Stability against breakup of an exciton on a neutral donor with hole mass 3 and electron masses 1.5 and 1 in a plane

Four point charges move in a continuous plane, with H = Σ pᵢ²/2mᵢ + Σᵢ<ⱼ qᵢqⱼ/rᵢⱼ and ħ = 1. Particles 1 to 4 have charges +1, +1, −1, −1 and masses ∞, 3, 1.5, 1. E is the bottom of the spectrum. Labels such as 13 name groups of particles. Is there a bound state, and by how much?

All bounds are rounded outwards (lower ones down, upper ones up), with T and the required −V rounded up. Percentages come from the printed numbers and, except the first trial function's, are rounded down.

By the HVZ theorem the continuum starts at the lowest breakup into two fragments. A trial energy proves binding only against lower bounds on those. A fragment with no attraction counts as 0, and a pair with attraction −g/r and ν = 1/mᵢ + 1/mⱼ has −2g²/ν. Triples are bounded below by a verified local energy (Barta) or by their pairs. Upper bounds come from Gaussians or from their own breakups. Rounded outwards:
13: g = 1, ν = 2/3, energy −3
14: g = 1, ν = 1, energy −2
23: g = 1, ν = 1, energy −2
24: g = 1, ν = 4/3, energy −1.5
123: [−3.1242, −3.0983], at least 3.2% below its pair 13
124: [−2.1627, −2.1407], at least 7.0% below its pair 14
134: [−3.0434, −3.0247], at least 0.82% below its pair 13
234: [−2.0496, −2.0384], at least 1.9% below its pair 23

The breakups are:
fragments | their charges | energy
13 + 24 | 0, 0 | −4.5
14 + 23 | 0, 0 | −4
123 + 4 | +1, −1 | [−3.1242, −3.0983]
134 + 2 | −1, +1 | [−3.0434, −3.0247]
124 + 3 | +1, −1 | [−2.1627, −2.1407]
234 + 1 | −1, +1 | [−2.0496, −2.0384]
12 + 34 | +2, −2 | 0
The lowest is 13 + 24.

A first trial function is exp(−Σ aᵢⱼrᵢⱼ²), with a₁₃ = 3.5, a₁₄ = 0.011, a₂₃ = 0.011, a₂₄ = 0.88 and the rest zero. Its kinetic energy is Σaν ≈ (3.5 × 2/3 + 0.011 × 1 + 0.011 × 1 + 0.88 × 4/3) ≈ 3.53. Each ⟨1/r⟩ is √(2π/Ω), where Ω is the pair's resistance in a network of conductances aᵢⱼ: Ω₁₂ = 45.81, Ω₁₃ = 0.2853, Ω₁₄ = 45.81, Ω₂₃ = 45.81, Ω₂₄ = 1.129, Ω₃₄ = 45.81. The potential energy is 0.3703 − 4.693 − 0.3703 − 0.3703 − 2.359 + 0.3703 ≈ −7.05. The total, about −3.52, is 22% short of −4.5000.

Sums of such Gaussians, with every aᵢⱼ locally optimized as a random search adds terms, under a growing cap on their widths, give in ball arithmetic the upper bounds U. Margins are relative, and rounded down.
Gaussians | U | margin below −4.5000 | seconds
1 | −3.52 | −21.8% | 0.05
3 | −4.25 | −5.56% | 0.2
8 | −4.48 | −0.445% | 0.5
20 | −4.8074 | 6.83% | 1.1
60 | −4.8650 | 8.11% | 2.3
200 | −4.8716 | 8.25% | 8.5

U first passes −4.5000 with 20 Gaussians. The system is bound, by at least 0.371. A separate splitting of H into triples gives E ≥ −5.962, so the binding energy is at most 1.47.

In the last trial state (⟨1/r⟩ is rounded so as to raise the energy, and ⟨r⟩ is uncertified):
pairs | qᵢqⱼ | ⟨1/r⟩ | ⟨r⟩ | ⟨r⟩ of the pair alone
12 | +1 | 1.9783 | 0.705 | –
13 | −1 | 5.0832 | 0.412 | 0.333
14 | −1 | 2.8810 | 0.697 | 0.500
23 | −1 | 2.8736 | 0.679 | 0.500
24 | −1 | 2.7816 | 0.688 | 0.667
34 | +1 | 1.8981 | 0.842 | –
Its potential energy is thus V ≤ −9.7430, and its kinetic energy is found to be T ≤ 2.0511/m₂ + 3.8981/m₃ + 1.5893/m₄. For other masses the same state, best dilated, gives E ≤ −V²/(4T). That proves binding if it's below each breakup whose fragments don't have opposite charges, since a 1/r tail binds any that do. For example:
change | T | E ≤ | those breakups ≥ | verdict
m₂ × 0.5 | 5.5555 | −4.271 | −4.200 (13 + 24) | bound
m₂ × 0.9 | 4.9477 | −4.796 | −4.460 (13 + 24) | bound
m₂ × 1.1 | 4.8096 | −4.934 | −4.535 (13 + 24) | bound
m₂ × 2 | 4.5299 | −5.238 | −4.715 (13 + 24) | bound
m₃ × 0.5 | 7.4705 | −3.176 | −3.200 (14 + 23) | undecided
m₃ × 0.9 | 5.1605 | −4.598 | −4.200 (13 + 24) | bound
m₃ × 1.1 | 4.6355 | −5.119 | −4.800 (13 + 24) | bound
m₃ × 2 | 3.5724 | −6.643 | −7.500 (13 + 24) | undecided
m₄ × 0.5 | 6.4611 | −3.672 | −3.858 (13 + 24) | undecided
m₄ × 0.9 | 5.0484 | −4.700 | −4.385 (13 + 24) | bound
m₄ × 1.1 | 4.7273 | −5.020 | −4.610 (13 + 24) | bound
m₄ × 2 | 4.0771 | −5.820 | −6.000 (14 + 23) | undecided
At the original masses it's enough that −V ≥ 9.3645 > √(4 × 4.8718 × 4.5000). The repulsions add up to at most 3.877 and can only raise thresholds, so they could all be 9.7% stronger.